OHe⁹⁺ at a bond length of 0.25: a short moment bootstrap, with its complete proof

An electron moves around two fixed nuclei on the z axis: A, of charge 8, at z = −0.125, and B, of charge 2, at z = 0.125. Its distances are a from A and b from B. E is the ground-state energy. In atomic units, without the constant Coulomb energy between A and B,
  H = −∇²/2 + V, with V = −8/a − 2/b.
A large variational calculation gives a computed E, which guides the searches but is not used in the proofs. The task is to bound E from both sides without a basis set, by a proof that can be checked by hand.

The configurations are |a − b| ≤ 0.25 ≤ a + b. Let c = (a² + b² − 0.0625)/(2ab), the cosine of the angle between the directions to A and B. The lowest state is unique and has no nodes, so it is a function of a and b. With Δ = ∇²,
  |∇a|² = 1, |∇b|² = 1, ∇a·∇b = c, Δa = 2/a, Δb = 2/b.

Let ψ be the lowest state, ⟨X⟩ the mean of X with weight |ψ|², and g = ∇ ln ψ. For any function f, ⟨f(H − E)⟩ = 0, which after integrating by parts reads
  ⟨f|g|²/2 + f(V − E) − Δf/4⟩ = 0.
For any vector field Y, integrating by parts gives
  ⟨Y·g + div Y/2⟩ = 0,
where div(h∇v) = ∇h·∇v + hΔv. Here Y and ∇f must stay bounded near the charges, have no jumps, and grow at most like a power, so that no boundary term is left. The bootstrap keeps a few of these identities, forgets that they come from a wave function, and allows any probability distribution of the configuration and of g that satisfies them. The bound is the lowest energy of any allowed distribution. An identity that this distribution already satisfies can't improve it alone. One that it violates may not either, if other distributions tie with it. To prove a bound, add the identities with multipliers, so that f and Y become sums. Completing the square in g gives
  ⟨f(V − E) − Δf/4 + div Y/2 − |Y|²/(2f)⟩ ≤ 0, provided that f ≥ 0.
So if the function in these brackets is nowhere negative with E₀ in place of E, then (E − E₀)⟨f⟩ ≥ 0, and E ≥ E₀. “Proved” means that this was verified rigorously for all configurations by Bernstein subdivision. Proved bounds are rounded outwards, the window comes from the printed bounds, and its percentage is rounded up. Limits are for ε → 0⁺, and a vanishing probability can still add to a mean that is large there. The distributions are rounded, so they meet even the kept identities only to within about 3% of their terms.

Each round scans a list of 18 simple identities for single additions, taking each f with its matching Y. It also looks for groups, by adding all the identities up to some degree and, if they gain, dropping the least useful in turn. It sets aside additions that gain too little, are numerically doubtful, or would bring more than 6 new identities or 10 in all. Of the rest it keeps the one with the largest estimate of ln(old gap/new gap)/(n + 1), even if another has a better bound. Here n is the number of identities added, and the gap is to the computed E. Any other additions shown are picked afterwards, and only if their bounds are worse and don't nearly tie. The tests on the distributions also come afterwards, and play no part in the choice.

Start with (1), (2) and (3):
  (1) f = 1: ⟨|g|²⟩/2 − 8⟨1/a⟩ − 2⟨1/b⟩ − E = 0.
  (2) Y = ∇a: ⟨∇a·g⟩ + ⟨1/a⟩ = 0.
  (3) Y = ∇b: ⟨∇b·g⟩ + ⟨1/b⟩ = 0.
With f = 1 and Y = 8∇a + 2∇b, E ≥ −50 is proved.
The allowed distribution with the lowest energy is about this one (computed), which no wave function has:
  probability 1 at a = 0.2, b = 0.45 (on the axis, on the side of A), with g = −8∇a − 2∇b
  probability 7.8ε at a = 0.25 + ε, b = ε (at B), with g = −8∇a − 2∇b
  probability 5ε at a = ε, b = 0.25 + ε (at A), with g = −8∇a − 2∇b

Round 1. Some of the candidate identities, tested on this distribution with E = −50:
  (4) f = ab: ⟨ab|g|²⟩/2 − ⟨a/b⟩/2 − ⟨b/a⟩/2 − 2⟨a⟩ − 8⟨b⟩ − ⟨c⟩/2 − E⟨ab⟩ = 0.
    Here the left side is 4.50 − 1.20 − 1.75 − 0.40 − 3.60 − 0.50 + 4.50 ≈ 1.55.
  (5) Y = ab∇a: ⟨ab∇a·g⟩ + 3⟨b⟩/2 + ⟨ac⟩/2 = 0.
    Here the left side is −0.900 + 0.675 + 0.100 ≈ −0.125.
  (6) Y = ab∇b: ⟨ab∇b·g⟩ + 3⟨a⟩/2 + ⟨bc⟩/2 = 0.
    Here the left side is −0.900 + 0.300 + 0.225 ≈ −0.375.
  (7) f = a: ⟨a|g|²⟩/2 − ⟨1/a⟩/2 − 8 − 2⟨a/b⟩ − E⟨a⟩ = 0.
    Here the left side is 10.0 − 5.0 − 8.0 − 4.8 + 10.0 ≈ 2.2.
  (8) Y = a∇a: ⟨a∇a·g⟩ + 3/2 = 0.
    Here the left side is −2.00 + 1.50 ≈ −0.50.
  (9) Y = a∇b: ⟨a∇b·g⟩ + ⟨a/b⟩ + ⟨c⟩/2 = 0.
    Here the left side is −2.00 + 2.39 + 0.50 ≈ 0.89.
  (10) f = b: ⟨b|g|²⟩/2 − ⟨1/b⟩/2 − 2 − 8⟨b/a⟩ − E⟨b⟩ = 0.
    Here the left side is 22.5 − 5.0 − 2.0 − 28.0 + 22.5 ≈ 10.0.
  (11) Y = b∇a: ⟨b∇a·g⟩ + ⟨b/a⟩ + ⟨c⟩/2 = 0.
    Here the left side is −4.50 + 3.50 + 0.50 ≈ −0.50.
  (12) Y = b∇b: ⟨b∇b·g⟩ + 3/2 = 0.
    Here the left side is −4.50 + 1.50 ≈ −3.00.
  (13) f = a²: ⟨a²|g|²⟩/2 − 3/2 − 2⟨a²/b⟩ − 8⟨a⟩ − E⟨a²⟩ = 0.
    Here the left side is 2.00 − 1.50 − 1.15 − 1.60 + 2.00 ≈ −0.25.
  (14) Y = a²∇a: ⟨a²∇a·g⟩ + 2⟨a⟩ = 0.
    Here the left side is −0.400 + 0.400 ≈ 0.000.
  (15) Y = a²∇b: ⟨a²∇b·g⟩ + ⟨a²/b⟩ + ⟨ac⟩ = 0.
    Here the left side is −0.400 + 0.576 + 0.200 ≈ 0.376.
Adding identities to those kept so far would give (computed):
  (4), (5) and (6): no gain (meaning under about 1% of what is left to gain)
  (7), (8) and (9): E ≥ −43.0
  (13), (14) and (15): E ≥ −42.1
  (8), (10), (11) and (12): E ≥ −40.7
Keep (8), (10), (11) and (12). Leaving one of them out would give, for example (computed):
  (10), (11) and (12) alone: E ≥ −42.9
  (8), (10) and (11) alone: E ≥ −41.5
With none left out, the optimum is near f = 1 + 4.4b and Y = (5.67 − 2.55a + 44.8b)∇a + (4.41 − 2.46b)∇b.
The search goes on, and adds identities in two more rounds. A short proof is then sought for each round in turn, from the last back, and this is the latest round that gives one. The best bound proved along the way, by Bernstein subdivision, is E ≥ −40.35, with f = 1 − 1.4a + 1.41b + 0.2ab and Y = (6.147 − 12.1a + 16b)∇a + (2.082 − 1.9b)∇b.

No short proof is found for E₀ = −40.8 or −41, so settle for E₀ = −41.5. Try larger and larger scales for the multipliers, rounding them to whole numbers one at a time and optimizing the rest again. The shortest proof found has f = 4 + 17b and Y = (23 − 10a + 174b)∇a + (18 − 11b)∇b. Then
  Δf = 34/b
  div Y = 46/a + 36/b − 63 + 348b/a + 174c
  |Y|² = (23 − 10a + 174b)² + (18 − 11b)² + 2c(18 − 11b)(23 − 10a + 174b)
  U = f(V − E₀) − Δf/4 + div Y/2 = −9/a + 1.5/b + 100.5 + 38b/a + 705.5b + 87c
No term of f is negative, so it remains to show that 2fU ≥ |Y|². Multiply by D = 16ab, which is positive:
  2DU = −87 + 48a − 288b + 1392a² + 3216ab + 2608b² + 22576ab²
  D|Y|² = −414 + 180a − 2879b + 6624a² + 13538ab + 8538b² − 2880a³ + 38704a²b + 118848ab² + 46064b³ + 3360a³b − 86304a²b² + 488112ab³ − 30624b⁴
  N = D(2fU − |Y|²) = 66 + 12a + 248b − 1056a² + 142ab − 3002b² + 2880a³ − 15040a²b + 26128ab² − 1728b³ − 3360a³b + 86304a²b² − 104320ab³ + 30624b⁴
Put a = v/4 + w and b = 1/4 − v/4 + w, with 0 ≤ v ≤ 1 and w ≥ 0. Then
  N = 33 − 71.625v + 387.5w + 882.375v² − 3304vw + 1410w² − 1673.125v³ + 7300.5v²w − 86vw² + 6936w³ + 877.375v⁴ − 5069v³w + 696v²w² + 19856vw³ + 9248w⁴
Rounding each coefficient down gives N ≥ 0.1Q, where
  Q = 330 − 717v + 3870w + 8820v² − 33100vw + 14100w² − 16800v³ + 73000v²w − 860vw² + 69300w³ + 8770v⁴ − 50700v³w + 6960v²w² + 198000vw³ + 92400w⁴
    Its terms come closest to cancelling near v = 1, w = 0.073, so try simple squares, including some that are small there, and choose among them by linear programming:
    = 20v²(14 − 15v)²(2 + 5vw) + 10(1 − 12w)²(14 + 30w + 100vw + 21v⁴) + 2v²(1 − v)(223v + 1850w + 6160v²w) + v(1 − v²)(12v + 550w + 43v² + 22000w² + 3250v²w + 16820vw² + 3600v²w²) + (1 − v)⁴(233v + 700w² + 3530vw²) + 10(1 − v)⁵(19 + 693w) + 440w² + 13v³ + 410vw² + 26100w³ + 60v²w² + 54000vw³ + 92400w⁴ + 70v⁴w + 20v³w² + 70v⁵w²
In the final forms, every term is a product of squares and of factors that are nonnegative in the allowed ranges, so N ≥ 0 everywhere, and E ≥ −41.5.

For an upper bound, try ψ = P exp(−S), with S = α(a + b) and P a polynomial. With the parameters optimized (computed), a constant polynomial gives −33.30.
For one more term in it, 13 candidates are tried. The best, and a few of those that do clearly worse, would give:
  (a − b)⁴: −33.49
  b²: −39.41
  a: −36.03
Keep b².
The other 12 are tried for the next term, and are listed in the same way:
  b⁴: −39.74
  a³: −39.43
  a: −39.50
Keep b⁴.

Take S = 15(a + b)/2 and P = 1 + 33b² + 115b⁴. By the variational principle E ≤ ⟨WP² + |∇P|²/2⟩/⟨P²⟩, where ⟨X⟩ is now the mean of X with weight exp(−2S). Here
  W = V + ΔS/2 − |∇S|²/2 = −1/(2a) + 11/(2b) − 225(1 + c)/4
  P² = 1 + 66b² + 1319b⁴ + 7590b⁶ + 13225b⁸
  |∇P|²/2 = 2178b² + 30360b⁴ + 105800b⁶
Put a = 0.125(λ + μ) and b = 0.125(λ − μ). The volume element is proportional to λ² − μ², with μ from −1 to 1 and λ from 1 to ∞. Every integrand is then a polynomial times exp(−kλ), and the integrals Aₙ of λⁿ exp(−kλ) obey Aₙ = A₀ + nAₙ₋₁/k.
With the exact means, ⟨P²⟩ ≈ 9.2046 and ⟨WP² + |∇P|²/2⟩ ≈ −365.58, which proves E ≤ −39.71.

Together, −41.5 ≤ E ≤ −39.71, a window of 1.79. The continuum starts at 0, so the state is bound, and the window is at most 4.6% of its binding energy.